Sums of squares for the gap of a 5-state chain with a matrix-product ground state

On an infinite chain with the states |0⟩, |1⟩, |2⟩, |3⟩, |4⟩, Ω has amplitudes ⋯A(s₁)A(s₂)⋯, where
A(0) = [[0,0,2], [−3,0,0], [0,2,0]]
A(1) = [[0,0,1], [2,0,0], [0,2,0]]
A(2) = [[3,0,0], [0,−2,0], [0,0,−2]]
A(3) = [[0,0,2], [2,0,0], [0,−1,0]]
A(4) = [[0,1,0], [0,0,2], [−2,0,0]]
In H = Σhᵢ, each h = P₁ + 3P₂ + P₃ acts on 2 adjacent sites. The P's project on the spans of these vectors:
P₁: |03⟩ + |31⟩ + |33⟩; |00⟩ − |31⟩ + |33⟩ − |42⟩; |03⟩ + |10⟩ − |11⟩ − |42⟩; |00⟩ − 2|01⟩ − |10⟩ − |11⟩ + |13⟩ + |24⟩ + |31⟩ − |42⟩; |00⟩ + 2|13⟩ − 2|30⟩ + |31⟩ − |42⟩; |00⟩ − 2|10⟩ − |11⟩ − 2|24⟩ + 2|30⟩; |00⟩ + |10⟩ + 3|13⟩ + |24⟩ − |31⟩ + |42⟩; |00⟩ − 2|01⟩ + 2|03⟩ + |10⟩ + |11⟩ + 2|30⟩ − |31⟩
P₂: 2|12⟩ − |20⟩ + 2|23⟩ + |32⟩ + |44⟩; 2|02⟩ − |12⟩ + 2|20⟩ − 2|21⟩ + |23⟩ + 2|32⟩ + |44⟩; 2|02⟩ + |12⟩ + |20⟩ − 2|21⟩ + 2|23⟩ − |32⟩ − 3|44⟩; |12⟩ + |20⟩ − 8|21⟩ − 2|23⟩ − 6|32⟩ + 4|44⟩
P₃: |14⟩ + |43⟩; |14⟩ − |22⟩ − 3|34⟩ + |40⟩ + |41⟩; 2|04⟩ − |14⟩ + 2|22⟩ − |34⟩ + 4|40⟩ − 3|41⟩ + |43⟩; 10|04⟩ − 3|14⟩ + 2|22⟩ + 2|34⟩ + 8|41⟩ + 4|43⟩
Bound the bulk gap Δ.

All bounds are rounded outwards (lower ones down, upper ones up). The percentage width comes from the printed bounds.

The entries of A(s₁)A(s₂) give the 2-site states that occur in Ω:
(1,1): −4|04⟩ − 2|14⟩ + 9|22⟩ − 4|34⟩ − 3|40⟩ + 2|41⟩ + 2|43⟩
(1,2): 4|00⟩ + 4|01⟩ − 2|03⟩ + 2|10⟩ + 2|11⟩ − |13⟩ + 3|24⟩ + 4|30⟩ + 4|31⟩ − 2|33⟩ − 2|42⟩
(1,3): −4|02⟩ − 2|12⟩ + 6|20⟩ + 3|21⟩ + 6|23⟩ − 4|32⟩ + 2|44⟩
(2,1): −9|02⟩ + 6|12⟩ + 6|20⟩ − 4|21⟩ − 4|23⟩ + 6|32⟩ − 4|44⟩
(2,2): −3|04⟩ + 2|14⟩ + 4|22⟩ + 2|34⟩ + 4|40⟩ + 4|41⟩ − 2|43⟩
(2,3): −6|00⟩ − 3|01⟩ − 6|03⟩ + 4|10⟩ + 2|11⟩ + 4|13⟩ − 4|24⟩ + 4|30⟩ + 2|31⟩ + 4|33⟩ − 4|42⟩
(3,1): −6|00⟩ + 4|01⟩ + 4|03⟩ − 6|10⟩ + 4|11⟩ + 4|13⟩ + 4|24⟩ + 3|30⟩ − 2|31⟩ − 2|33⟩ − 6|42⟩
(3,2): −4|02⟩ − 4|12⟩ − 4|20⟩ − 4|21⟩ + 2|23⟩ + 2|32⟩ − 2|44⟩
(3,3): 4|04⟩ + 4|14⟩ + 4|22⟩ − 2|34⟩ − 4|40⟩ − 2|41⟩ − 4|43⟩
They span 9 of 25 dimensions. Products of length 2 span all 3×3 matrices and 3 sites have exactly 9 zero-energy states. So on any longer stretch those differ only by their end indices, and Ω is the infinite chain's only one.

The transfer map E(X) = ΣA(s)XA(s)ᵀ is [[9,1,9], [17,4,4], [4,9,4]] on X₁₁,X₂₂,X₃₃ and [[−6,2,0], [−4,4,−4], [−2,4,−6]] on X₁₂,X₂₃,X₃₁ (likewise transposed). From (x + 4)²(x² + 4x − 4)²(x³ − 17x² − x − 1001) = 0 its top eigenvalue is λ = 19.64, with left eigenvector L = diag(1, 0.4630, 0.6936) and right R = diag(1, 1.351, 1.033). The next in modulus is 7.14e^(±0.56πi), so the correlation length is 0.988.

One site has density matrix [[0.2618,0.0660,0,−0.0113,0], [0.0660,0.1442,0,0.0444,0], [0,0,0.3123,0,0], [−0.0113,0.0444,0,0.1504,0], [0,0,0,0,0.1313]]. A single mode Σₓe^(ikx)(Oₓ − ⟨O⟩)Ω is orthogonal to Ω, so Δ is at most its energy f/S, where f and S are the Fourier sums over all x of ⟨O₀†HOₓ⟩ and of the connected Cₓ = ⟨O₀†Oₓ⟩. Cₓ and S come from unrounded values. The 9 best distinct bounds from the |s⟩⟨t|, with k the best multiple of π/2 or π/3 for each O:
O | ⟨O⟩ | C₀, C₁, C₂ | f | k | S | Δ ≤
|0⟩⟨0| | 0.262 | 0.193, 0.00203, 0.000512 | 0.3450 − 0.04806 cos k | 0 | 0.1977 | 1.51
|0⟩⟨1| | 0.0660 | 0.140, −0.0172, −0.0115 | 0.188 − 0.0126 cos k | 2π/3 | 0.176 | 1.11
|0⟩⟨2| | 0 | 0.312, −0.0385, 0.00908 | 0.432 + 0.0900 cos k | π | 0.413 | 0.829
|0⟩⟨3| | −0.0113 | 0.150, −0.0156, −0.0148 | 0.2014 − 0.05869 cos k | π/2 | 0.1830 | 1.11
|0⟩⟨4| | 0 | 0.131, −0.00771, 0.00170 | 0.171 − 0.0363 cos k | 0 | 0.119 | 1.14
|2⟩⟨0| | 0 | 0.262, −0.0385, 0.00908 | 0.477 − 0.0520 cos k | π | 0.362 | 1.47
|2⟩⟨2| | 0.312 | 0.215, 0.0159, 0.000860 | 0.4809 − 0.2889 cos k | 0 | 0.2445 | 0.786
|2⟩⟨3| | 0 | 0.150, −0.0356, 0.0114 | 0.244 − 0.0145 cos k | π | 0.249 | 1.04
|3⟩⟨2| | 0 | 0.312, −0.0356, 0.0114 | 0.705 + 0.0870 cos k | π | 0.411 | 1.51
Optimizing a plane wave of one tensor B that replaces the A's on 1, 2, 3 sites (36, 180, 900 parameters, 5 s) gives Δ ≤ 0.373, 0.292, 0.281 at k = π, 29π/48, 29π/48.

Lower bounds. Let εₘ be the least nonzero level of m consecutive terms with open ends. Terms more than 1 apart commute, so their products are ≥ 0, and ‖h‖ ≤ 3. Squaring the block and adding its translates, as Knabe did, then gives Δ ≥ (mεₘ − 3)/(m − 1), which no length below makes positive. More flexibly, a semidefinite program makes Σᵢⱼhᵢhⱼ/(m − |i − j|) − γΣhᵢ/m + Y⊗1 − 1⊗Y ≥ 0 on the block, where Y acts on the excited states of m − 1 terms, within each class of strings that they connect. Over all translates Y cancels and only distant products are missing, so H² ≥ γH and Δ ≥ γ.
m | largest matrix | εₘ ≥ | unknowns in Y | γ | seconds
2 | 47 | 0.0563 | 56 | fails (≈ −0.93) | 0.06
3 | 219 | 0.1505 | 2322 | 0.107 | 6

What mattered at m = 3. Each version of that inequality is limited by a worst block state (uncertified), whose products at distance 0, 1, … add up to about the best γ, in units of its energy. With Y = 0 it has 23, 51, 26% of its energy on successive terms, whereas Y forces equal shares.
version | % of its energy in the leading parts of h | products by distance | γ
Y = 0 | P₂: 67, P₁: 23, P₃: 10 | 2.343, −3.020, 0.082 | none
no products beyond distance 1 | P₂: 46, P₁: 41, P₃: 13 | 1.922, −2.353 | none
full | P₁: 46, P₂: 31, P₃: 23 | 1.627, −1.651, 0.132 | 0.107
The best trial state puts 35, 38, 27% of its energy in P₁, P₂, P₃.

So 0.107 ≤ Δ ≤ 0.281, a width of 62% of the upper bound. A ring of 6 sites has gap 0.275 (uncertified).